The third [3,1]P° level of four electrons on a many-valley donor of charge 6, by projecting the repulsion

In an isotropic effective-mass model, four electrons with spin and valley labels are bound to a fixed charge Z = 6. In the continuum and in effective hartree, H = Σᵢ(pᵢ²/2 − 6/rᵢ) + Σᵢ<ⱼ 1/rᵢⱼ. The sector [3,1]P° has an orbital function of Young symmetry [3,1] (three electrons can share an orbital, but not four), L = 1 and odd parity, with multiplets at E₁ ≤ E₂ ≤ …. Enclose E₃.

Bounds and ranges are rounded outwards (lower ends down, upper ends up), with the blocks' levels rounded down. The shares kept and each step's gap come from the printed numbers.

Without repulsion the orbitals lie at −18/n², and [3,1]P° begins with 1s³2p at −58.5; 1s³3p at −56; 1s³4p at −55.125; 1s³5p at −54.72. So E₃ ≥ −55.125. As Z → ∞ the third level becomes 1s³4p. The hydrogenic Slater integrals of 1s³4p, in units of Z, are F⁰ = 5/8 for 1s²; F⁰ = 120149/1953125, G¹ = 270144/48828125 for 1s4p.

For a projector P on pair functions, Cauchy–Schwarz gives 1/r₁₂ ≥ P(P r₁₂ P)⁻¹P (Bazley). With a single function this replaces ⟨1/r₁₂⟩ by 1/⟨r₁₂⟩. At Z = 6 the six pairs of 1s³4p [3,1]P° are:
pair | number | ⟨1/r₁₂⟩ | ⟨r₁₂⟩ | share kept
1s² [2]S | 3 | F⁰ = 3.750 | 0.3646 | 73%
1s4p [1,1]P° | 2 | F⁰ − G¹/3 = 0.3580 | 3.845 | 73%
1s4p [2]P° | 1 | F⁰ + G¹/3 = 0.3802 | 3.842 | 68%
Summed over pairs, that keeps 9.01 of a repulsion of 12.3.

Let P cover all pairs from 1s, 2p–4p, so that an electron outside this set feels no repulsion. Lower all omitted orbitals of each l to the first of them, written for instance ≥5p (Fox). This comparison Hamiltonian splits into blocks. The inner block, with all four in the set, has 48 states, starting at −46.971, −46.255 and −45.549. The others have infinitely degenerate levels. Here are the lowest few, one for each symmetry of the core, which is named by its largest component:
1s³ [3]S + ≥5p: −45.721 − 18/25 ≥ −46.441
1s²2p [2,1]P° + ≥2s: −35.455 − 18/4 ≥ −39.955
The first undercuts −45.549, so E₃ ≥ −46.441.

Next we add hydrogenic shells or compact orbitals r^(l+j) exp(−12r), j = 0, 1, …, whose one-electron levels are also replaced by lower bounds. Compact (1,1) means one s and one p in all. At each step E₃ lies above the lesser of the two block columns, and below full CI in the same orbitals, all verified in interval arithmetic. Gaps are relative to 11.294, the best CI energy's rise above −55.125, and times leave out the integrals and the other moves.
step | added | states | inner block's third level | lowest other block | CI | gap | seconds | other moves tried, and their gaps
1 | 1s, 2p–4p | 48 | −45.549 | [3]S + ≥5p at −46.441 | −41.458 | 44% | 0.2 | –
2 | 5p–6p | 205 | −46.012 | [3]S + ≥7p at −46.084 | −43.041 | 27% | 0.1 | compact (1,1): 30%
3 | compact (1,1) | 720 | −44.745 | [3]S + ≥7p at −44.816 | −43.334 | 13% | 0.3 | 7p: 26%
4 | compact (2,2,1) | 3066 | −44.240 | [3]S + ≥7p at −44.314 | −43.662 | 5.8% | 1.0 | 7p: 12%
5 | compact (3,3,2,1) | 10204 | −44.066 | [3]S + ≥7p at −44.141 | −43.785 | 3.2% | 2.9 | 7p: 5.1%
6 | compact (5,4,3,2) | 29592 | −43.997 | [3]S + ≥7p at −44.075 | −43.831 | 2.2% | 9.0 | 7p: 2.5%
7 | 7p | 36918 | −43.997 | [3]S + ≥8p at −43.989 | −43.831 | 1.5% | 11 | –
Step 2 moves the limiting block's ≥5p to ≥7p, worth 18(1/25 − 1/49) = 0.353, and the bound, now set by [3]S + ≥7p, gains 0.357. Step 7 moves the limiting block's ≥7p to ≥8p, worth 18(1/49 − 1/64) = 0.0861, and the bound, now set by the inner block, gains 0.078. Thus −43.997 ≤ E₃ ≤ −43.831, from step 7.

These diagnostics are uncertified, and use unrounded values. The last CI state's repulsion of 10.2 comes mainly from the pair symmetries below. The fourth column is the share that the projection misses in each step's own CI state. The last is how far the third inner level, whichever state that then is, falls if this symmetry's repulsion is dropped.
symmetry | pairs | repulsion | missed at steps 1–7 | fall
[2]S | 3.00 | 9.66 | 26%, 26%, 6.5%, 2.9%, 2.0%, 1.6%, 1.6% | 10.3
[1,1]P° | 2.00 | 0.376 | 27%, 1.6%, 1.2%, 0.82%, 0.52%, 0.33%, 0.35% | 0.502
[2]P° | 1.00 | 0.203 | 34%, 2.6%, 2.3%, 1.4%, 0.87%, 0.65%, 0.67% | 0.244
In all 0.16 is missed, 98% of it in [2]S pairs, against a last gap of 0.166. Traces aside, the CI state (in brackets, the inner block's) has 2.997 (2.997) s and 1.003 (1.002) p electrons, and in unscreened orbitals it includes 69% (70%) 1s³5p, 18% (17%) 1s³6p, 5.2% (6.0%) 1s³3p and 2.8% (2.8%) 1s³2p.

The [3,1]P° continuum starts at the lowest [3]S level of three electrons, which a separate calculation puts in [−43.56, −43.55]. So E₃ is bound by 0.27 to 0.45. Step 7's other eigenvalues put E₁ in [−44.903, −44.709] and E₂ in [−44.228, −44.057]. With the inner block's next level in place of its third, the best step gives only E₄ ≥ −43.989, which proves no gap above E₃.

Beyond first order, Δ = E₃ + (49/32)Z² − 2.05770Z lies in [−1.219, −1.052]. Projection and CI at other charges give:
Z = 4 (1s, 2p–7p + 14 compact): E₃ in [−17.510, −17.315], Δ in [−1.241, −1.045]
Z = 10 (1s, 2p–6p + 14 compact): E₃ in [−133.939, −133.583], Δ in [−1.391, −1.035]